The ground-state spin of Mn₁₀ as a 10-site fragment of the body-centred cubic lattice

Sites 1, 2, 3, 4, 9, 10 are Mn³⁺ (s = 2); sites 5, 6, 7, 8 are Mn⁴⁺ (s = 3/2). H = Σ J Sᵢ·Sⱼ over 16 bonds (model values, cm⁻¹):
J = 30 on 3–6, 4–7, 6–9, 7–10
J = 20 on 3–5, 4–8, 5–9, 6–10, 7–9, 8–10
J = 10 on 1–3, 1–4, 2–3, 2–4
J = −10 on 3–7, 4–6
Without diagonalizing, which total spin from 0 to 18 has the least energy E(S)? M is the total Sᶻ.

Bounds are rounded outwards (lower ones down, upper ones up). Differences and the percentage come from the printed bounds.

Lieb–Mattis fails on the loop 1–3–6–4–1, with its 3 antiferromagnetic bonds. A best collinear state turns 3, 4, 9, 10 down and frustrates 3–7, 4–6, for an energy −940 + 2×60 = −820 and |M| = 2.

S(A) sums the spins on the sites A, and a ⊗ b → c gives the sizes of two spins and of their sum. In a coupled state Sᵢ acts as gᵢS(A) (projection theorem), with g = 1 at first. Joining A to B adds the energy K times the product S(A)·S(B), where K = Σ J gᵢgⱼ over the bonds between them:
  Align S(1,2,7,8) to 7: g = 3/14 for s = 3/2 and 2/7 for s = 2.
  Align S(3,9) to 4: g = 1/2.
  S(1,2,7,8) with S₄, 7 ⊗ 2 → 5: product (30 − 56 − 6)/2 = −16, K = 2×10×(2/7) + 30×(3/14) + 20×(3/14) = 115/7, energy −1840/7; g scales by (56 − 16)/30 = 4/3 and −1/3.
  S(1,2,4,7,8) with S₆, 5 ⊗ 3/2 → 13/2: product (48.75 − 30 − 3.75)/2 = 7.5, K = −10×(−1/3) = 10/3, energy 25; g scales by (30 + 7.5)/48.75 = 10/13 and 3/13.
  S(1,2,4,6,7,8) with S₁₀, 13/2 ⊗ 2 → 9/2: product (24.75 − 48.75 − 6)/2 = −15, K = 20×(3/13) + 30×(20/91) + 20×(20/91) = 1420/91, energy −21300/91; g scales by (48.75 − 15)/24.75 = 15/11 and −4/11.
  S(1,2,4,6,7,8,10) with S₅, 9/2 ⊗ 3/2 → 6: product (42 − 24.75 − 3.75)/2 = 6.75, K = 0, energy 0; g scales by (24.75 + 6.75)/42 = 3/4 and 1/4.
  S(1,2,4…8,10) with S(3,9), 6 ⊗ 4 → 2: product (6 − 42 − 20)/2 = −28, K = 2×10×(300/1001)×(1/2) + 2×20×(1/4)×(1/2) + 2×30×(135/572)×(1/2) − 10×(225/1001)×(1/2) + 20×(225/1001)×(1/2) = 2495/154, energy −4990/11.
So min E ≤ −1840/7 + 25 − 21300/91 − 4990/11 < −925.55, with S = 2. A matrix-product state certifies E(2) ≤ −960.79. Any sector with a lower bound above that is out.

Split H − 82M into solvable pieces, whose minima add up to a lower bound. M′ is a piece's own M:
  S₃·S₆ is least at 2 ⊗ 3/2 → 1/2: −4.5; likewise S₄·S₇
  −10 S₃·S₇ is least at 2 ⊗ 3/2 → 7/2: 10×(−3) = −30; likewise S₄·S₆
  10 S₅·S₉ − 25M′ is least at 3/2 ⊗ 2 → 3/2: 10×(−3) − 25×(3/2) = −67.5; likewise S₈·S₁₀
  9 S₃·S(1,2) − 36M′ is least at 2 ⊗ 4 → 3: 9×(−7) − 36×3 = −171; likewise S₄·S(1,2)
  13 S₃·S(5,6) − 25M′ is least at 2 ⊗ 3 → 1: 13×(−8) − 25×1 = −129; likewise S₄·S(7,8)
  S₃·S(1,2,5) − 5M′ is least at 2 ⊗ 11/2 → 9/2: −8.5 − 5×(9/2) = −31; likewise S₄·S(1,2,8)
  10 S₆·S(3,9,10) is least at 3/2 ⊗ 6 → 9/2: 10×(−10.5) = −105; likewise S₇·S(4,9,10)
  4 S₉·S(5,6) − 11M′ is least at 2 ⊗ 3 → 2: 4×(−6) − 11×2 = −46; likewise S₁₀·S(7,8)
  6 S(3,9)·S(5,6) − 16M′ is least at 4 ⊗ 3 → 2: 6×(−13) − 16×2 = −110; likewise S(4,10)·S(7,8)
  10 S(6,7)·S(9,10) − 30M′ is least at 3 ⊗ 4 → 2: 10×(−13) − 30×2 = −190
Bonds in several pieces get their full J: 9 + 1 = 10 on 1–3; 13 + 6 + 1 = 20 on 3–5; 13 + 10 + 6 + 1 = 30 on 3–6; 10 + 6 + 4 = 20 on 5–9; 2×10 + 6 + 4 = 30 on 6–9; 2×10 = 20 on 6–10 (and bonds equivalent by symmetry). The pieces' fields total 2×36 + 2×5 = 82 on 1, 2; 36 + 25 + 16 + 5 = 82 on 3, 4; 2×25 + 16 + 11 + 5 = 82 on 5, 8; 30 + 25 + 16 + 11 = 82 on 6, 7, 9, 10. The sum is −2×4.5 − 2×30 − 2×67.5 − 2×171 − 2×129 − 2×31 − 2×105 − 2×46 − 2×110 − 190 = −1578, so at M = S, E(S) ≥ −1578 + 82S. That reaches −960.79 at S ≈ 7.53, and excludes S ≥ 8.

A moment bound minimizes ⟨H⟩ requiring only ⟨O†O⟩ ≥ 0 for spin polynomials O of a given degree (at degree 3, scalars and vectors on connected sites), and that S² acts as S(S+1) in the moments used. Optimality adds two facts about a sector's lowest state: ⟨[H, Sᵢ·Sⱼ×Sₖ]⟩ = 0, and ⟨[O, [H, O]]⟩ ≥ 0 for O = Σ c Sᵢ·Sⱼ. Certified bounds on E(S) (costs are for S = 2), with a dash where one wasn't run:
S | multiplets | degree 1 (21 moments, <0.1 s) ≥ | degree 2 (408, 0.2 s) ≥ | + optimality (408, 0.3 s) ≥ | + degree 3 (2405, 6 s) ≥ | trial ≤
0 | 10,300 | −1144.08 | −891.93 | – | – | –
1 | 29,325 | −1213.37 | −927.43 | −926.82 | −924.67 | −924.51
2 | 44,005 | −1264.08 | −963.44 | −962.88 | −960.93 | −960.79
3 | 52,585 | −1267.87 | −941.38 | −940.62 | −937.81 | −937.32
4 | 54,645 | −1235.22 | −910.57 | – | – | –
5 | 51,035 | −1193.68 | −870.43 | – | – | –
6 | 43,481 | −1142.86 | −820.19 | – | – | –
7 | 34,029 | −1082.34 | −759.14 | – | – | –
The spins not listed are already excluded.

Degree 1 removes none; degree 2 removes S = 0, 1 and 3 to 7. E(2) is enclosed to 0.14 cm⁻¹ (0.015% of 960.79). So the ground state has S = 2, as the collinear state suggests. The lowest level of another spin lies between −937.81 + 960.79 = 22.98 and −937.32 + 960.93 = 23.61 cm⁻¹ higher.

Uncertified mean ⟨Sᶻᵢ⟩ at M = S = 2 in the last relaxation (trial state in brackets): 1.59 (1.59) on {1,2}, −1.25 (−1.25) on {3,4}, 0.97 (0.97) on {5,8}, 0.88 (0.89) on {6,7}, −1.19 (−1.20) on {9,10}.